¹²C in the p3/2–p1/2 shell model with a contact force, spin 3

¹²C is modelled as four protons and four neutrons outside an inert ⁴He core, in the finite basis of the orbits 0p3/2 and 0p1/2 at ε = 0 and 3 MeV. They interact only through the contact force −C b³ δ(r₁ − r₂), for oscillator orbitals of length b, with C = 80 MeV. Bound E, the lowest of the 8 levels with spin I = 3.

Bounds are rounded outwards (lower ones down, upper ones up). Gaps come from the printed numbers.

Diagonal elements of the interaction V, in MeV:
p3/2–p3/2, J = 0…3: −4.23, −2.54, −0.85, −2.54
p3/2–p1/2, J = 1, 2: −4.23, −2.54 (T = 0) and 0, −1.69 (T = 1)
p1/2–p1/2, J = 0, 1: −2.12, −2.12
Between J = 0 pairs in p3/2, p1/2, V ≈ [−4.23, −2.99; −2.99, −2.12].

Average over all determinants of protons (p3/2)⁴, neutrons (p3/2)⁴. Pair counts times means of the unrounded V, isospin 0 then 1, are 10·(−2.53975) + 18·(−1.41097) for p3/2–p3/2. With Σε = 0, this centroid, taken without regard to spin, is −50.79.

H is the sum over 28 pairs of V + (ε₁ + ε₂)/7, whose lowest eigenvalues, with their (J, T), are at least −6.089 (0, 1), −6.073 (1, 0), −2.540 (3, 0) and −2.271 (2, 1). So E ≥ 28·(−6.089) ≥ −170.50. By Yang's bound one pair state holds at most 8·6/(2·12) = 2 pairs, so filling the multiplets gives E ≥ 6·(−6.089) + 6·(−6.073) + 14·(−2.540) + 2·(−2.271) ≥ −113.08.

Minimizing ⟨H⟩ over two-body density matrices that obey necessary conditions gives a lower bound. Coupled to good angular momentum, the matrix has 15 entries, with ⟨I²⟩ = 12 (which fixes the spin only on average). D, Q and G require ⟨O†O⟩ ≥ 0 for O = aa, a†a† and a†a, and T1 and T2 require ⟨O†O + OO†⟩ ≥ 0 for a†a†a† and a†a†a, in blocks labelled by the rank and isospin of O. Where a row's optimum clearly violates a block not yet imposed, one is named.
conditions | blocks, largest size | E ≥ | gap | violated eigenvalue | time
D | 6, 3 | −132.73 | 1386% | G(0, 1): −4.2 | 20 ms
DQ | 12, 3 | −57.61 | 203% | G(0, 1): −0.67 | 20 ms
DG | 14, 4 | −54.19 | 149% | Q(0, 1): −0.30 | 30 ms
DQG | 20, 4 | −51.87 | 113% | T2(1/2, 1/2): −0.095 | 30 ms
+T1 | 27, 5 | −51.87 | 113% | T2(1/2, 1/2): −0.073 | 40 ms
+T2 | 36, 17 | −51.31 | 104% | – | 0.1 s
From above, diagonalization (12 states, 30 ms) gives −44.72. So −51.31 ≤ E ≤ −44.72 MeV, with the lower bound from the +T2 row, whose own certificate isn't printed. Gaps to that upper bound are shares of 6.35 MeV, the depth of V's lowest eigenvalue.

In the trial state, the DQG certificate's squares make up its gap of 7.15 MeV (G 53%, Q 47%). Of its 8 G blocks, these matter most. Listed, from unrounded values, are the lowest eigenvalue at the DQ optimum, the MeV lost if the block is dropped, its squares' value in the trial state, and the main transitions in its leading square.
block | eigenvalue | loss | value | transitions
(0, 1) | −0.67 | 3.4 | 2.26 | 86% p3/2→p3/2, 14% p1/2→p1/2
(1, 0) | −0.18 | 1.1 | 1.54 | 49% p1/2→p3/2, 22% p3/2→p1/2, 17% p3/2→p3/2

The orbits' occupations (uncertified), and the number of pairs in the fullest J = 0 isotriplet:
optimum | p3/2 | p1/2 | pairs
DQ | 5.12 | 2.88 | 1.32
DQG | 5.71 | 2.29 | 1.89
+T1 | 5.73 | 2.27 | 1.90
+T2 | 5.92 | 2.08 | 1.91
diagonalization | 5.77 | 2.23 | 1.43

The lowest level of each of these spins, with the same H, has these two lower bounds and upper bound:
I | DQG | +T2 | E ≤
0 | −59.26 | −59.15 | −59.12
1 | −58.22 | −57.87 | −48.82
2 | −55.76 | −55.26 | −55.12
3 | −51.87 | −51.31 | −44.72
4 | −46.44 | −45.98 | −45.97
Above the I = 0 level, I = 2 lies at 3.86 to 4.03, I = 1 lies at 1.25 to 10.33 and I = 4 lies at 13.14 to 13.18 MeV, and I = 3 lies above it too. A mixture of the I = 0 and 4 trial states has the same ⟨I²⟩ as I = 3 and an energy of at most −51.23, so no further positivity condition could lift that spin's bound above that energy.